Order of two Bloch levels at M in a tetragonal lattice with space group P4cc

A particle in the infinite continuum has H = −∇² + V, with

V = −0.2 C₁ − 0.2 C₂ + 0.2 C₃
C₁ = cos x + cos y
C₂ = sin 2z
C₃ = sin 2x sin y sin z − sin x sin 2y sin z

The coordinates are the phases bᵢ·r of the cell's reciprocal basis, so ∇² = ∂x² + ∂y² + 0.75∂z², with energies in units of ħ²b₁²/2m. Reciprocal vectors G = (h, j, l) have integer entries, and |G|² = h² + j² + 0.75l².

At Bloch vector k = (1/2, 1/2, 0), sector A is even under (x, y, z) → (−y, −x, z + π), and odd under (−x, y, z + π). Sector B is even under (x, −y, z + π), and odd under (−x, y, z + π). Bound their lowest levels, E_A and E_B, and Δ = E_B − E_A.

Bounds are rounded outwards (lower ones down, upper ones up), and each term in a sum's upper bound is rounded up. Percentages, and bounds on Δ for this V, come from the printed numbers.

Term by term V ≥ −(0.2×2 + 0.2×1 + 0.2×2) = −1, and subdividing the cell proves V ≥ v = −0.601.

Sector A has symmetrized waves of kinetic energy 0.5, 2.5, 3.25, …, of which six are needed.

function | kinetic energy t | mean square
f₁ = sin(x/2) sin(y/2) | 0.5 | 1/4
f₂ = sin(3x/2) sin(y/2) + sin(x/2) sin(3y/2) | 2.5 | 1/2
f₃ = cos(3x/2) cos(y/2) sin z − cos(x/2) cos(3y/2) sin z | 3.25 | 1/4
f₄ = sin(x/2) sin(y/2) sin 2z | 3.5 | 1/8
f₅ = cos(5x/2) cos(y/2) sin z − cos(x/2) cos(5y/2) sin z | 7.25 | 1/4
f₆ = cos(5x/2) cos(3y/2) sin z − cos(3x/2) cos(5y/2) sin z | 9.25 | 1/4

C₁f₁ = −f₁ + (1/2) f₂
C₂f₁ = f₄
C₃f₁ = (1/4) f₃ − (1/4) f₅ + (1/4) f₆
Vf₁ = 0.2 f₁ − 0.1 f₂ + 0.05 f₃ − 0.2 f₄ − 0.05 f₅ + 0.05 f₆

So f₁ has energy θ = 0.5 + 0.2 = 0.7, and squared couplings (after normalization) w₂ = 0.1²×2 = 0.02, w₃ = 0.05² = 0.0025, w₄ = 0.2²/2 = 0.02, w₅ = 0.05² = 0.0025 and w₆ = 0.05² = 0.0025. Orthogonal to f₁, H ≥ t + v ≥ 2.5 − 0.601 = 1.899. By the Schur complement, any E below 1.899 with Σ w/(t + v − E) ≤ θ − E is a lower bound. At E = 0.672 the sum is 0.02/1.227 + 0.0025/1.977 + 0.02/2.227 + 0.0025/5.977 + 0.0025/7.977 ≤ 0.0163 + 0.0013 + 0.0090 + 0.0005 + 0.0004 = 0.0275, and θ − E = 0.028, so E_A ≥ 0.672. Temple's inequality, with variance Σw = 0.0475 and the second level at least 1.899, gives 0.7 − 0.0475/1.199 ≥ 0.660. V averages 0.1 in f₂, so f₁ + u f₂ has energy (0.7 − 0.4 u + 5.2 u²)/(1 + 2 u²), and u = 0.052 gives E_A ≤ 0.690.

Sector B starts at t = 0.5, 1.25, 1.25, …, of which eleven are needed.

function | t | mean square
g₁ = sin(x/2) cos(y/2) | 0.5 | 1/4
g₂ = sin(3x/2) cos(y/2) | 2.5 | 1/4
g₃ = sin(x/2) cos(3y/2) | 2.5 | 1/4
g₄ = cos(3x/2) sin(y/2) sin z | 3.25 | 1/8
g₅ = cos(x/2) sin(3y/2) sin z | 3.25 | 1/8
g₆ = sin(x/2) cos(y/2) sin 2z | 3.5 | 1/8
g₇ = cos(3x/2) sin(3y/2) sin z | 5.25 | 1/8
g₈ = cos(5x/2) sin(y/2) sin z | 7.25 | 1/8
g₉ = cos(x/2) sin(5y/2) sin z | 7.25 | 1/8
g₁₀ = cos(5x/2) sin(3y/2) sin z | 9.25 | 1/8
g₁₁ = cos(3x/2) sin(5y/2) sin z | 9.25 | 1/8

C₁g₁ = (1/2) g₂ + (1/2) g₃
C₂g₁ = g₆
C₃g₁ = (1/4) g₄ − (1/4) g₅ + (1/2) g₇ − (1/4) g₈ − (1/4) g₉ − (1/4) g₁₀ + (1/4) g₁₁
Vg₁ = −0.1 g₂ − 0.1 g₃ + 0.05 g₄ − 0.05 g₅ − 0.2 g₆ + 0.1 g₇ − 0.05 g₈ − 0.05 g₉ − 0.05 g₁₀ + 0.05 g₁₁

Here θ = 0.5, and w₂ = 0.1² = 0.01, w₃ = 0.1² = 0.01, w₄ = 0.05²/2 = 0.00125, w₅ = 0.05²/2 = 0.00125, w₆ = 0.2²/2 = 0.02, w₇ = 0.1²/2 = 0.005, w₈ = 0.05²/2 = 0.00125, w₉ = 0.05²/2 = 0.00125, w₁₀ = 0.05²/2 = 0.00125 and w₁₁ = 0.05²/2 = 0.00125. E must stay below 1.25 − 0.601 = 0.649. At E = 0.474 the sum is 0.02/1.425 + 0.0025/2.175 + 0.02/2.425 + 0.005/4.175 + 0.0025/6.175 + 0.0025/8.175 ≤ 0.0141 + 0.0012 + 0.0083 + 0.0012 + 0.0005 + 0.0004 = 0.0257, and θ − E = 0.026, so E_B ≥ 0.474. Temple's inequality, with variance Σw = 0.0525, gives 0.5 − 0.0525/0.149 ≥ 0.147. V averages 0 in g₆, so g₁ + u g₆ has energy (0.5 − 0.2 u + 1.75 u²)/(1 + 0.5 u²), and u = 0.067 gives E_B ≤ 0.494.

So far −0.216 ≤ Δ ≤ −0.178, which already puts B lower. Now let P project on a sector's n functions of least kinetic energy, listed above or not. Ritz's upper bound ignores the rest. Schur's lower bound keeps the couplings to them, but lowers V to −0.601 among them. Aronszajn's lowers W = V + 0.601 ≥ 0 to WP(PWP)⁻¹PW, and also bounds the second level, which Temple's inequality needs.

sector | n | Ritz (upper) | Schur | Aronszajn | Temple | (upper − best lower)/splitting | time
A | 1 | 0.700 | 0.672 | 0.673 | 0.661 | 13% | 3 ms
A | 4 | 0.6883 | 0.6784 | 0.6786 | 0.6747 | 4.8% | 3 ms
A | 9 | 0.68162 | 0.68082 | 0.68083 | 0.67877 | 0.39% | 3 ms
A | 21 | 0.6809012 | 0.6808959 | 0.6808959 | 0.6808676 | 0.0026% | 5 ms
A | 49 | 0.68089626 | 0.68089621 | 0.68089621 | 0.68089584 | 2.5×10⁻⁵% | 8 ms
B | 1 | 0.500 | 0.474 | 0.475 | 0.147 | 12% | 3 ms
B | 3 | 0.500 | 0.474 | 0.475 | 0.416 | 12% | 2 ms
B | 9 | 0.4892 | 0.4789 | 0.4791 | 0.4424 | 5.0% | 4 ms
B | 20 | 0.48140 | 0.48067 | 0.48068 | 0.47364 | 0.36% | 5 ms
B | 44 | 0.4807402 | 0.4807353 | 0.4807353 | 0.4806481 | 0.0024% | 11 ms
B | 107 | 0.48073562 | 0.48073555 | 0.48073555 | 0.48073386 | 3.5×10⁻⁵% | 32 ms

Hence −0.20016071 ≤ Δ ≤ −0.20016059, and B is lower. Among all the levels at this k (uncertified), E_A is band 4 and E_B is shared by bands 2 and 3.

First-order perturbation theory gives Δ = −0.2. Second order gives 0.7 − 0.02/2 − 0.0025/2.75 − 0.02/3 − 0.0025/6.75 − 0.0025/8.75 ≈ 0.6817682 for A, which is provably too high, by about 0.44% of |Δ|. For B it gives 0.5 − 0.02/2 − 0.0025/2.75 − 0.02/3 − 0.005/4.75 − 0.0025/6.75 − 0.0025/8.75 ≈ 0.4807155, which is provably too low, by about 0.010% of |Δ|.

By Hellmann–Feynman, ⟨C⟩ is a level's slope in that term's amplitude. Every term has mean 0 in g₁. The means in the converged states are uncertified, and the last column is proved.

term | mean in f₁ | in state A | in state B | Δ without the term
C₁ | −1 | −0.89 | 0.10 | [−0.00106, −0.00105]
C₂ | 0 | 0.07 | 0.07 | [−0.201, −0.200]
C₃ | 0 | −0.02 | −0.03 | [−0.200, −0.199]